Bound states of a network with ten attractive vertices and one lead

The wires are AD, BC, IL of length 1; AB, BJ, DE, EG, FI, HK, IJ of length 2; CF, EH, GJ, HJ of length 3. A half-infinite lead starts at G. A continuous ψ has the energy ∫ψ′² + Σαψ(vertex)², with α = −2 at A, B, C, G, H and K; α = −1 at D, E, F and I; α = 0 at J and L. Count the levels λ = −κ² below the continuum, and bound them.

Bounds on λ and κ are rounded outwards (lower ones down, upper ones up), and for the supersolution κ coth κℓ is rounded down and κ/sinh κℓ up. Percentages and factors come from the printed bounds, and are rounded up.

For given vertex values, named after the vertices, the least energy is approached with ψ linear on the wires and nearly constant on the leads:

−A²/2 − 2C²/3 + D²/2 + E²/3 − F²/6 − 7G²/6 − 5H²/6 + I² + 5J²/3 − 3K²/2 + L² − AB − 2AD − 2BC − BJ − 2CF/3 − DE − EG − 2EH/3 − FI − 2GJ/3 − 2HJ/3 − HK − IJ − 2IL
= −(3/2)(K + H/3)² + (L − I)² − (1/2)(A + B + 2D)² − (2/3)(C + 3B/2 + F/2)² + (5/2)(D + 2B/5 − E/5)² − (7/6)(G + 3E/7 + 2J/7)² − (2/3)(H + E/2 + J/2)² + (43/70)(E + 14B/43 + 65J/129)² + (66/43)(B + 43F/132 − 155J/396)² − (43/264)(F + 132I/43 − 155J/129)² + (66/43)(I − 71J/99)² + (292/297)J².

With six negative squares, there are exactly six negative levels.

Cutting every wire at its midpoint lowers all levels, and forcing ψ = 0 at a vertex's neighbours raises the lowest. Either way, each attractive vertex is left at the centre of a star, whose κ solves one equation.

vertex | cut star | pinned star
A | κ[tanh(κ/2) + tanh(κ)] = 2, κ ≤ 1.362 | κ[coth(κ) + coth(2κ)] = 2, κ ≥ 0.742
B | κ[tanh(κ/2) + 2 tanh(κ)] = 2, κ ≤ 1.005 | unbound: Σ1/ℓ = 2 ≥ 2
C | κ[tanh(κ/2) + tanh(3κ/2)] = 2, κ ≤ 1.304 | κ[coth(κ) + coth(3κ)] = 2, κ ≥ 0.787
D | κ[tanh(κ/2) + tanh(κ)] = 1, κ ≤ 0.888 | unbound: Σ1/ℓ = 3/2 ≥ 1
E | κ[2 tanh(κ) + tanh(3κ/2)] = 1, κ ≤ 0.576 | unbound: Σ1/ℓ = 4/3 ≥ 1
F | κ[tanh(κ) + tanh(3κ/2)] = 1, κ ≤ 0.714 | κ[coth(2κ) + coth(3κ)] = 1, κ ≥ 0.323
G | κ[1 + tanh(κ) + tanh(3κ/2)] = 2, κ ≤ 0.801 | κ[1 + coth(2κ) + coth(3κ)] = 2, κ ≥ 0.618
H | κ[tanh(κ) + 2 tanh(3κ/2)] = 2, κ ≤ 0.839 | κ[coth(2κ) + 2 coth(3κ)] = 2, κ ≥ 0.605
I | κ[tanh(κ/2) + 2 tanh(κ)] = 1, κ ≤ 0.67 | unbound: Σ1/ℓ = 2 ≥ 1
K | κ[tanh(κ)] = 2, κ ≤ 2.066 | κ[coth(2κ)] = 2, κ ≥ 1.99

So −4.27 ≤ λ₁ ≤ −3.96.

For given vertex values, the least energy plus κ²∫ψ² is a quadratic form. Its matrix Q has the diagonal α + κ×(leads) + Σκ coth κℓ and the off-diagonals −κ/sinh κℓ. At κ = 2.01, (κ coth κℓ, κ/sinh κℓ) is (2.083, 0.549) for ℓ = 1; (2.011, 0.073) for ℓ = 2; (2.010, 0.010) for ℓ = 3. Rounded down and applied to (1, 1, 1, 1, 1, 1, 1, 1, 1, 1, 20, 1), Q gives

A: 2.094×1 − 0.073×1 − 0.549×1 = 1.472
B: 4.105×1 − 0.073×(1 + 1) − 0.549×1 = 3.41
C: 2.093×1 − 0.549×1 − 0.010×1 = 1.534
D: 3.094×1 − 0.549×1 − 0.073×1 = 2.472
E: 5.032×1 − 0.073×(1 + 1) − 0.010×1 = 4.876
F: 3.021×1 − 0.010×1 − 0.073×1 = 2.938
G: 4.031×1 − 0.073×1 − 0.010×1 = 3.948
H: 4.031×1 − 0.010×(1 + 1) − 0.073×20 = 2.551
I: 5.105×1 − 0.073×(1 + 1) − 0.549×1 = 4.41
J: 8.042×1 − 0.073×(1 + 1) − 0.010×(1 + 1) = 7.876
K: 0.011×20 − 0.073×1 = 0.147
L: 2.083×1 − 0.549×1 = 1.534

Such a positive vector with no negative row (a supersolution) makes Q positive semidefinite, so λ₁ ≥ −4.0401. In general Q has one negative pivot for each level below −κ². Take the pivots from A to L.

At κ = 2.001 they are 2.08, 4.08, 2.00, 2.93, 5.00, 3.00, 4.00, 4.00, 5.08, 8.00, 0.0010, 2.02, and at 1.999 the negative one is K's −0.0010, so −4.0041 ≤ λ₁ ≤ −3.9960.
At κ = 1.136 they are 0.558, 1.62, 0.127, 0.059, 1.51, 0.959, 1.39, 1.43, 2.66, 2.58, −0.879, 1.14, and at 1.135 the negative ones are J's −0.12 and K's −0.87, so −1.2905 ≤ λ₂ ≤ −1.2882.
At κ = 1.03 they are 0.395, 1.28, −0.190, 0.083, 1.30, 0.455, 1.04, 1.12, 2.30, 1.68, −1.00, 0.978, and at 1.029 the negative ones are C's −0.19, J's −6.5 and K's −1.0, so −1.0609 ≤ λ₃ ≤ −1.0588.
At κ = 0.675 they are −0.080, 2.45, −0.506, 9.31, 1.23, 0.498, 0.031, 0.046, 1.41, −3.58, 0.339, 0.294, and at 0.674 the negative ones are A's −0.081, C's −0.51, J's −7.3 and K's −0.18, so −0.4557 ≤ λ₄ ≤ −0.4542.
At κ = 0.565 they are −0.199, 1.33, −0.967, 4.47, 0.961, 0.327, −0.307, −0.115, 0.990, 2.78, 0.034, 0.041, and at 0.564 the negative ones are A's −0.20, C's −0.97, G's −0.31, H's −0.12 and L's −0.40, so −0.3193 ≤ λ₅ ≤ −0.3180.
At κ = 0.538 they are −0.226, 1.22, −1.07, 4.04, 0.899, 0.287, −0.392, −0.184, 0.855, 2.61, −0.435, 0.0012, and at 0.537 the negative ones are A's −0.23, C's −1.1, G's −0.40, H's −0.19, K's −0.45 and L's −0.0069, so −0.2895 ≤ λ₆ ≤ −0.2883.

Against those upper bounds, κ² of the deepest cut stars overstates the binding energies by at most 6.9%, 45%, 61%, a factor of 2.3, a factor of 2.5 and a factor of 2.5, and the supersolution, with κ set just above the numerical ground state's, overstates the first by at most 1.2%.